Temple's bound for an excited level of the bare nuclei of B₂H₂ with one electron, B₂H₂¹¹⁺

Nuclei 1–4, of charges 1, 5, 5, 1, are fixed on the z axis at 0, 2.2, 5.05 and 7.25. An electron in ℝ³, at distances r₁, …, r₄ from them, has H = −½Δ − 1/r₁ − 5/r₂ − 5/r₃ − 1/r₄ in atomic units. We enclose the lowest level E of symmetry σu from a trial function's mean ⟨H⟩ and variance σ².

Bounds are rounded outwards (lower ones down, upper ones up), and gaps come from the printed numbers. Each basis's ⟨H⟩ and Eckart's numerator are rounded up, and ρ and Eckart's denominator down.

The point group D∞h makes the sites within {1,4} and {2,3} equivalent. The distances, which the sums use unrounded, are
site | to 1 | to 2 | to 3 | to 4 | others' charge/distance, summed
1 | 0 | 2.2 | 5.05 | 7.25 | 3.40
2 | 2.2 | 0 | 2.85 | 5.05 | 2.41

All trial functions below have E's symmetry. If ρ is at most the next level of that symmetry, then ⟨(H−E)(H−ρ)⟩ ≥ 0, so E ≥ ⟨H⟩ − σ²/(ρ − ⟨H⟩) once ⟨H⟩ < ρ. Birman–Schwinger with N Sturmian shells on each of the 4 sites and a bounded tail certifies these floors under the first three such levels:
N | lowest | second | third | time
2 | −26.9 | −11.7 | −11.7 | 10 ms
4 | −20.5 | −7.67 | −7.57 | 9 ms
6 | −18.1 | −6.44 | −6.28 | 10 ms
8 | −16.8 | −6.02 | −5.75 | 20 ms
12 | −15.7 | −5.66 | −5.48 | 40 ms
20 | −15.14 | −5.462 | −5.392 | 0.2 s
So take ρ = −5.47.

As a first trial function u, add up
3e^(−2.5rᵢ²) + 10e^(−12rᵢ²) + 8e^(−80rᵢ²) for i = 2, and its negative for i = 3.
With T = −½Δ and V = T − H, normalized u has ⟨T⟩ = 11.60, ⟨V⟩ = 26.37, ‖Tu‖² = 533, 2⟨Tu,Vu⟩ = 1413 and ⟨V²⟩ = 1234. So ⟨H⟩ is in [−14.78, −14.77] and σ² = ‖Hu‖² − ⟨H⟩² ≈ 533 − 1413 + 1234 − 218, from unrounded integrals, is at most 136, which gives E ≥ −14.78 − 136/9.3 ≥ −29.5.

Now give each site Gaussians with exponents 0.25×2.5ʲ, j = 0–32 for s, 0–16 for p, 0–7 for d and 2–5 for f, and keep their combinations of that symmetry; the interval integrals take 3.0 s. Temple uses the Ritz vector, and Lehmann's bound is Temple's maximized over the basis, which grows in j or in angular momentum, whichever gives the smaller σ². The split is the percentage of σ² within 0.025 of a site, from 0.025 to 0.25, and beyond 0.25 (uncertified).
basis | size | ⟨H⟩ | σ² ≤ | split | Temple | Lehmann | its gap/(−E)
s, j≤4 | 10 | −13.84 | 160 | 41/52/7 | −33.0 | −16.0 | 14%
s, j≤7 | 16 | −14.87 | 113 | 89/11/<1 | −26.9 | −16.0 | 7.6%
s, j≤11 | 24 | −14.906 | 22.3 | 100/<1/<1 | −17.27 | −15.64 | 4.9%
s, j≤16 | 34 | −14.906 | 2.35 | 100/<1/<1 | −15.16 | −15.11 | 1.4%
s, j≤21 | 44 | −14.9067 | 0.249 | 96/<1/4 | −14.934 | −14.932 | 0.17%
s, j≤26 | 54 | −14.90679 | 0.0346 | 70/3/27 | −14.9105 | −14.9104 | 0.024%
s, j≤32 | 66 | −14.90679 | 0.0123 | 14/10/76 | −14.9081 | −14.9081 | 0.0088%
sp, j≤32 | 100 | −14.907507 | 0.00424 | 40/8/52 | −14.90796 | −14.90793 | 0.0028%
spd, j≤32 | 116 | −14.907552 | 0.00354 | 48/10/42 | −14.90793 | −14.90790 | 0.0023%
spdf, j≤32 | 124 | −14.907552 | 0.00354 | 48/10/42 | −14.90793 | −14.90790 | 0.0023%
In the last row Temple's bound is 0.00354/9.44 ≈ 0.00038 under ⟨H⟩, and beats the Sturmian floor −15.14.

Raising the top exponent from 5960 to 582077 divides σ² by 9.5 and lifts Temple's bound by 2.1, while the unrounded ⟨H⟩ moves by 0.0001. A missing cusp costs variance in proportion to (charge × ψ)² at the site. The best ψ has |ψ| = 0.00011 at {1,4} and |ψ| = 4.5 at {2,3}, which, counting every site, predicts shares of <1% and 100%; within 0.025 of the sites, the row s, j≤11 has <1% and 100%. In the row s, j≤4, Lehmann's vector cuts Temple's error, measured from −14.907552, 17-fold although only 17% of it is the wanted state; 3% is the last row's second Ritz state, at −5.42.

Leaving out some of the 124 functions moves the two unrounded bounds as follows:
left out | ⟨H⟩ rises by | Lehmann falls by
j>11 | 0.00014 | 0.62
exponents up to 0.625 | 8.9×10⁻⁶ | 7.2×10⁻⁷
p | 0.00060 | 0.00010
d | 4.4×10⁻⁵ | 3.0×10⁻⁵
f | 2.1×10⁻⁷ | 3.5×10⁻⁷
those on {1,4} | 6.5×10⁻⁷ | 3.2×10⁻⁷
those on {2,3} | 9.0 | 21

With ρ = −11.7 from N = 2, Temple's last gap would be 0.0011 in place of 0.00038. Lehmann's method with two levels under ρ = −5.4 gives E ≥ −14.90790, no gain. Its floor for the second level of this symmetry is no better than the Sturmian one, which, with the second Ritz value, puts that level in [−5.462, −5.416], which is [9.445, 9.492] above E. By Eckart's inequality, at most (⟨H⟩ − E)/(ρ − E) ≤ 0.00035/9.43 ≤ 3.8×10⁻⁵ of the last Ritz vector's squared norm lies outside the true state. Altogether −14.9079 ≤ E ≤ −14.907552.